Is there a gap in a qubit chain with the move 011 ↔ 110?

Each site of an infinite chain has the states |0⟩, |1⟩, and H = Σhᵢ, where hᵢ acts on 3 consecutive sites as P₁ + P₂, with orthogonal projectors on
P₁: |011⟩ − 2|110⟩
P₂: the span of |100⟩, |101⟩, |111⟩
Bound Δ, the infimum of the positive spectrum over all finite defects and domain walls between zero-energy states.

All bounds are rounded outwards (lower ones down, upper ones up). The percentage width comes from the printed bounds, as does the percentage after “at least”, which is rounded down.

The moves conserve the count N(1). Up to period 3, the repeating pattern on which no term acts is 0.

Upper bounds. H maps a finite defect in such patterns only to other shapes and positions of it, and any positive level among these is at least Δ (z is the Bloch phase per step, tried at ±1). A search of hundreds of defects for low levels gave these examples:
- …000 11 000… only hops, in steps of 1. On it 5H = 10 − 2z − 2z⁻¹. At z = 1 this is 6/5.
- …000 1 000… cannot move. On it H = 1.

On 4 sites, h₁+h₂ splits the strings on which it acts into connected classes:
0011 0110 1100: [[1,−2,0], [−2,5,−2], [0,−2,9]]/5, characteristic polynomial (x − 1)(25x² − 50x + 1), eigenvalues (5 − 2√6)/5, 1, (5 + 2√6)/5
0100 (and 4 more with this spectrum): 1
0111 1101 (and 1 more with this spectrum): [[6,−2], [−2,9]]/5, eigenvalues 1, 2
1111: 2

On 5 sites, h₁+h₂+h₃ has these classes:
00011 00110 01100 11000: [[1,−2,0,0], [−2,5,−2,0], [0,−2,10,−2], [0,0,−2,9]]/5, characteristic polynomial (x − 1)(25x³ − 100x² + 97x − 2), eigenvalues 0.0211, 1, 1.59, 2.39
00100 (and 7 more with this spectrum): 1
00111 01101 11001 (and 1 more with this spectrum): [[6,−2,0], [−2,10,−2], [0,−2,9]]/5, eigenvalues 1, 8/5, 12/5
01111 11011 11110: [[11,−2,0], [−2,10,−2], [0,−2,14]]/5, eigenvalues 8/5, 12/5, 3
10011 10110 11100: [[6,−2,0], [−2,10,−2], [0,−2,14]]/5, characteristic polynomial (x − 2)(25x² − 100x + 76), eigenvalues (10 − 2√6)/5, 2, (10 + 2√6)/5
10100 (and 1 more with this spectrum): 2
10111 11101: [[11,−2], [−2,14]]/5, eigenvalues 2, 3
11111: 3

A short certificate, checked exactly, is M = 0.95{h₁,h₂} + 0.05{h₂,h₃} + {h₁,h₃} + ΣᵢΣ_P aᵢ(P) Pᵢ ≥ 0, where h = ΣP:
projector | a₁, a₂, a₃ | 1 − Σa
P₁ | −0.8, 0.7, 0.13 | 0.97
P₂ | 0.01, 0.01, 0.01 | 0.97
The anticommutators have total weight 1 at each distance up to 2, as in H², and farther terms commute and have products ≥ 0. So the translates of M add up to at most H² − 0.97H, and Δ ≥ 0.97. On each class of connected states on which a term acts, M is
00011 00110 01100 11000: [[13,−28,4,0], [−28,130,−196,76], [4,−196,597,−382], [0,76,−382,445]]/500, eigenvalues 0.000377, 0.0982, 0.353, 1.92
00100 (and 7 more with this spectrum): 1/100
00111 01101 11001: [[85,−198,76], [−198,597,−382], [76,−382,445]]/500, eigenvalues 0.00989, 0.330, 1.91
01011 01110 11010: [[28,−86,80], [−86,367,−380], [80,−380,445]]/500, characteristic polynomial (100x − 1)(12500x² − 20875x + 1184), eigenvalues 1/100, 0.0588, 1.61
01111 11011 11110: [[185,−230,40], [−230,314,−203], [40,−203,926]]/250, eigenvalues 0.00392, 1.69, 4.01
10011 10110 11100: [[218,−428,4], [−428,1125,−538], [4,−538,2090]]/500, eigenvalues 0.0551, 2.12, 4.69
10100 (and 1 more with this spectrum): 101/50
10111 11101: [[128,−54], [−54,209]]/50, eigenvalues 101/50, 118/25
11111: 403/100

Lower bounds. Let εₘ be the least nonzero level of m consecutive terms with open ends. Terms more than 2 apart commute, so their products are ≥ 0, and ‖h‖ ≤ 1. Squaring the block and adding its translates, as Knabe did, then gives Δ ≥ (mεₘ − 2²)/(m − 2), which no length below makes positive. More flexibly, a semidefinite program makes Σᵢⱼhᵢhⱼ/(m − |i − j|) − γΣhᵢ/m + Y⊗1 − 1⊗Y ≥ 0 on the block, where Y acts on the excited states of m − 1 terms, within each class of strings that they connect. Over all translates Y cancels and only distant products are missing, so H² ≥ γH and Δ ≥ γ.
m | largest matrix | εₘ ≥ | in the class of | unknowns in Y | γ | seconds
3 | 4 | 0.0210 | 00011 | 18 | 0.999999 | 0.04
4 | 6 | 0.0211 | 000011 | – | not run | 0.01
5 | 10 | 0.0211 | 0000011 | – | not run | 0.02
6 | 15 | 0.0211 | 00000011 | – | not run | 0.04
7 | 21 | 0.0211 | 000000011 | – | not run | 0.07
8 | 35 | 0.0211 | 0000000011 | – | not run | 0.1
9 | 56 | 0.0211 | 00000000011 | – | not run | 0.2

What mattered at m = 3. Each version of that inequality is limited by a worst block state (uncertified), whose products at distance 0, 1, … add up to about the best γ, in units of its energy. With Y = 0 it has 1, 57, 42% of its energy on successive terms, whereas Y forces equal shares.
version | % of its energy in the leading parts of h | products by distance | γ
Y = 0 | P₁: 64, P₂: 36 | 1.000, −1.504, 0.124 | none
full | P₂: 100 | 1.000, ≈0, ≈0 | 0.999999

So 0.999999 ≤ Δ ≤ 1, a width of under 0.001% of the upper bound. The level ε₉ ≤ 0.0212, with ≈0, ≈0, ≈0, ≈0, ≈0, <1, 2, 54, 44% of its energy on successive terms, lies at least 97% below Δ: the ends put it inside the bulk gap.